Four protons and five neutrons in the 0f7/2 shell with J = 0 and J = 1 pairing: bounds on the lowest I = 3/2, T = 1/2 level

Four protons and five neutrons occupy one j = 7/2 orbit, a finite basis of 16 states, as in the simplest model of ⁴⁹Cr on a ⁴⁰Ca core. In MeV,
H = −n₀ − 0.5 n₁,
where n_J counts the pairs of angular momentum J = 0, …, 7 (isospin 1 for even J, 0 for odd). Bound E, the lowest of the eleven levels with total spin I = 3/2 and isospin T = 1/2.

Bounds are rounded outwards (lower ones down, upper ones up), and the certificate's collected terms down. Gaps and percentages come from the printed numbers.

⟨H⟩ depends only on the mean n_J ≥ 0, so minimizing it under any conditions that every state obeys bounds E from below. There are 9·8/2 = 36 pairs, so E ≥ 36·(−1) = −36. Written as a sum over pairs, T² fixes Y = n₀ + n₂ + n₄ + n₆ at T(T + 1)/2 + 3·9·7/8 = 24. Likewise I² fixes X = 2 n₁ + 6 n₂ + 12 n₃ + 20 n₄ + 30 n₅ + 42 n₆ + 56 n₇ at I(I + 1) + 9·7·j(j + 1) = 15/4 + 3969/4 = 996. These sum rules give −16.286, at n₀ = 114/7, n₆ = 54/7 and n₇ = 12.

The square of the rank-k multipole operator (k = 2, …, 7) can't be negative. Recoupled into pairs, it is G_k = 9 + 2 Σ R_k(J) n_J ≥ 0, with R_k(J) = −8(−1)^J{7/2 7/2 J; 7/2 7/2 k} (a 6j symbol). The isovector one (k ≥ 1) is G′_k = 27 + 2 (Σ_(J even) − 3 Σ_(J odd)) R_k(J) n_J ≥ 0. The seven holes form pairs too. In a channel of w = 2J + 1 (singlet) or 3(2J + 1) (triplet) states, reordering the operators counts h_J = n_J + w(1 − 2·9/16) ≥ 0 of them, so n₀ ≥ 3/8, n₁ ≥ 3/8, n₂ ≥ 15/8, n₃ ≥ 7/8, n₄ ≥ 27/8, n₅ ≥ 11/8, n₆ ≥ 39/8 and n₇ ≥ 15/8. The SO(5) quasi-spin Casimir gives n₀ = [(9 − v)(13 − v)/4 + t(t + 1) − 3/4]/8 at seniority v and reduced isospin t. State counting allows (v, t) = (3, 3/2), (3, 1/2), (5, 3/2), (5, 1/2) and (7, 1/2), with n₀ = 9/4, 15/8, 11/8, 1 and 3/8, so n₀ ≤ 9/4.

Of these 22 inequalities the minimum violates 13. Each step imposes the violated one that raises the bound most. Only the closest runners-up are named, and bounds come from the unrounded minima.
1. Imposing n₀ ≤ 9/4 gives E ≥ −7.709, at n₀ = 9/4, n₁ = 131/12, n₆ = 87/4 and n₇ = 13/12. In its place, G₅ (which was −25) would give −8.599, G₃ (which was −26) would give −10.548 and G₇ (which was −24) would give −11.786.
2. G′₇ = 27 − (12870 n₀ + 30030 n₁ + 6006 n₂ + 8190 n₃ + 910 n₄ + 630 n₅ + 30 n₆ + 6 n₇)/6435 is −28.5 there. Imposing G′₇ ≥ 0 gives E ≥ −4.469, at n₀ = 9/4, n₁ ≈ 4.44, n₄ ≈ 6.97, n₅ ≈ 7.56 and n₆ ≈ 14.78. In its place, G₃ (which was −31) would give −5.266, G′₂ (which was −39) would give −5.877 and n₄ ≥ 27/8 would give −7.021.
3. Imposing n₂ ≥ 15/8 gives E ≥ −4.319, at n₀ = 9/4, n₁ ≈ 4.14, n₂ = 15/8, n₄ ≈ 4.28, n₅ ≈ 7.86 and n₆ ≈ 15.59. In its place, n₃ ≥ 7/8 would give −4.363.
4. Imposing n₃ ≥ 7/8 gives E ≥ −4.213, at n₀ = 9/4, n₁ ≈ 3.92, n₂ = 15/8, n₃ = 7/8, n₄ ≈ 3.83, n₅ ≈ 7.20 and n₆ ≈ 16.04. In its place, G₃ (which was −13) would give −4.283.
5. G₃ = 9 − (462 n₀ + 286 n₁ + 22 n₂ − 186 n₃ − 202 n₄ + 6 n₅ + 238 n₆ − 98 n₇)/231 is −13.2 there. Imposing G₃ ≥ 0 gives E ≥ −4.178, at n₀ = 9/4, n₁ ≈ 3.85, n₂ = 15/8, n₃ = 7/8, n₄ ≈ 9.58, n₅ ≈ 2.48, n₆ ≈ 10.29 and n₇ ≈ 4.79. In its place, n₇ ≥ 15/8 would give −4.199.
6. G₅ = 9 − (6006 n₀ + 286 n₁ − 3146 n₂ + 78 n₃ + 2678 n₄ − 2178 n₅ + 742 n₆ − 98 n₇)/3003 is −3.06 there. Imposing G₅ ≥ 0 gives E ≥ −4.006, at n₀ = 9/4, n₁ ≈ 3.51, n₂ ≈ 3.91, n₃ = 7/8, n₄ ≈ 8.09, n₅ ≈ 1.65, n₆ ≈ 9.75 and n₇ ≈ 5.97. In its place, G′₂ (which was −4.6) would give −4.034.
7. G′₂ = 27 + (210 n₀ − 510 n₁ + 98 n₂ − 30 n₃ − 70 n₄ + 330 n₅ − 70 n₆ − 294 n₇)/105 is −5.6 there. Imposing G′₂ ≥ 0 gives E ≥ −3.875, at n₀ = 9/4, n₁ ≈ 3.249, n₂ ≈ 3.470, n₃ = 7/8, n₄ ≈ 8.304, n₅ ≈ 2.613, n₆ ≈ 9.976 and n₇ ≈ 5.263.
Now all 22 hold, and G′₇ and n₂ ≥ 15/8 are no longer tight. For a certificate, subtract the conditions with rounded multipliers, collect terms, and give all 36 pairs the lowest coefficient:
H ≥ H − 0.6333 (9/4 − n₀) − 0.1571 h₃ − 0.08594 G₃ − 0.06384 G₅ − 0.02344 G′₂ − 0.1708 (Y − 24) − 0.00557 (X − 996)
≥ 6.37855 − 0.28482 n₀ − 0.28481 n₁ − 0.28480 n₂ − 0.28479 n₃ − 0.28480 n₄ − 0.28484 n₅ − 0.28480 n₆ − 0.28484 n₇
≥ 6.37855 − 36·0.28484 ≥ −3.876. The unrounded certificate, which isn't printed, proves the stronger −3.875.
Leaving out one group at a time, the linear program falls to −4.438 without seniority, to −4.199 without the odd-rank G_k, to −4.043 without the G′_k and to −4.012 without the hole pairs, and can spare the even-rank G_k.

Trial states in this sector bound E from above. One of greatest G₂, with n_J ≈ 1.56, 1.62, 5.78, 2.23, 7.23, 2.53, 9.42, 5.62, gives E ≤ −2.367. The best I = 3/2, T = 1/2 vector in 301 determinants (50 ms), with n_J ≈ 2.17, 1.34, 4.27, 1.78, 8.80, 3.63, 8.76, 5.24, gives E ≤ −2.845. The best vector's excess of 1.031 MeV over −3.876 comes from the certificate's terms (multiplier times value in the unrounded state), led by 0.08594·4.83 for G₃ (40%), 0.02344·13.3 for G′₂ (30%), 0.1571·0.907 for h₃ (14%), 0.06384·1.74 for G₅ (11%) and 0.6333·0.0768 for (9/4 − n₀) (5%).

For O of the form a†a†a† (T1) or a†a†a (T2), the three-body terms of O†O + OO† ≥ 0 cancel, which leaves 37 matrix conditions on the n_J, of size ≤ 8. Step 7 violates 19, above all T2 at rank 3/2 and isospin 1/2. That one implies −64 n₀ − 97 n₁ + 101 n₂ + 60 n₃ − 19 n₄ + 122 n₅ − 24 n₆ − 26 n₇ ≥ 0, where step 7 has −271, and this cut alone gives −3.557. With all 37, a minimum (uncertified) has n_J ≈ 2.25, 2.28, 4.63, 1.22, 7.67, 2.98, 9.46, 5.52.
conditions | E ≥ | gap | time
sum rules | −16.286 | 903% | <1 ms
linear program | −3.875 | 69% | 2 ms
+ T1 | −3.813 | 65% | 20 ms
+ T2 | −3.390 | 37% | 40 ms
Gaps to the upper bound are shares of the 1.488 MeV of binding below −1.357, the mean energy of all T = 1/2 states. So −3.390 ≤ E ≤ −2.845 MeV, with the lower bound from the T2 row, whose own certificate isn't printed.

Nearby spins have these numbers of levels, two lower bounds and upper bound.
I | levels | linear program | + T1, T2 | E ≤
1/2 | 7 | −3.654 | −3.138 | −2.492
3/2 | 11 | −3.875 | −3.390 | −2.845
5/2 | 16 | −3.847 | −3.362 | −2.924
7/2 | 20 | −4.283 | −3.812 | −3.542
9/2 | 20 | −3.758 | −3.270 | −2.830
11/2 | 21 | −3.697 | −3.206 | −2.811
13/2 | 20 | −3.387 | −2.869 | −2.447
15/2 | 17 | −3.541 | −3.041 | −2.738
The lowest T = 1/2 level lies at or below −3.542. Run on all 16 possible spins, listed or not, the linear program leaves I ≤ 11/2 for it, the least bound among the rest being −3.541 at I = 15/2. Adding T1 and T2 proves that I = 7/2, the least bound among the rest being −3.390 at I = 3/2.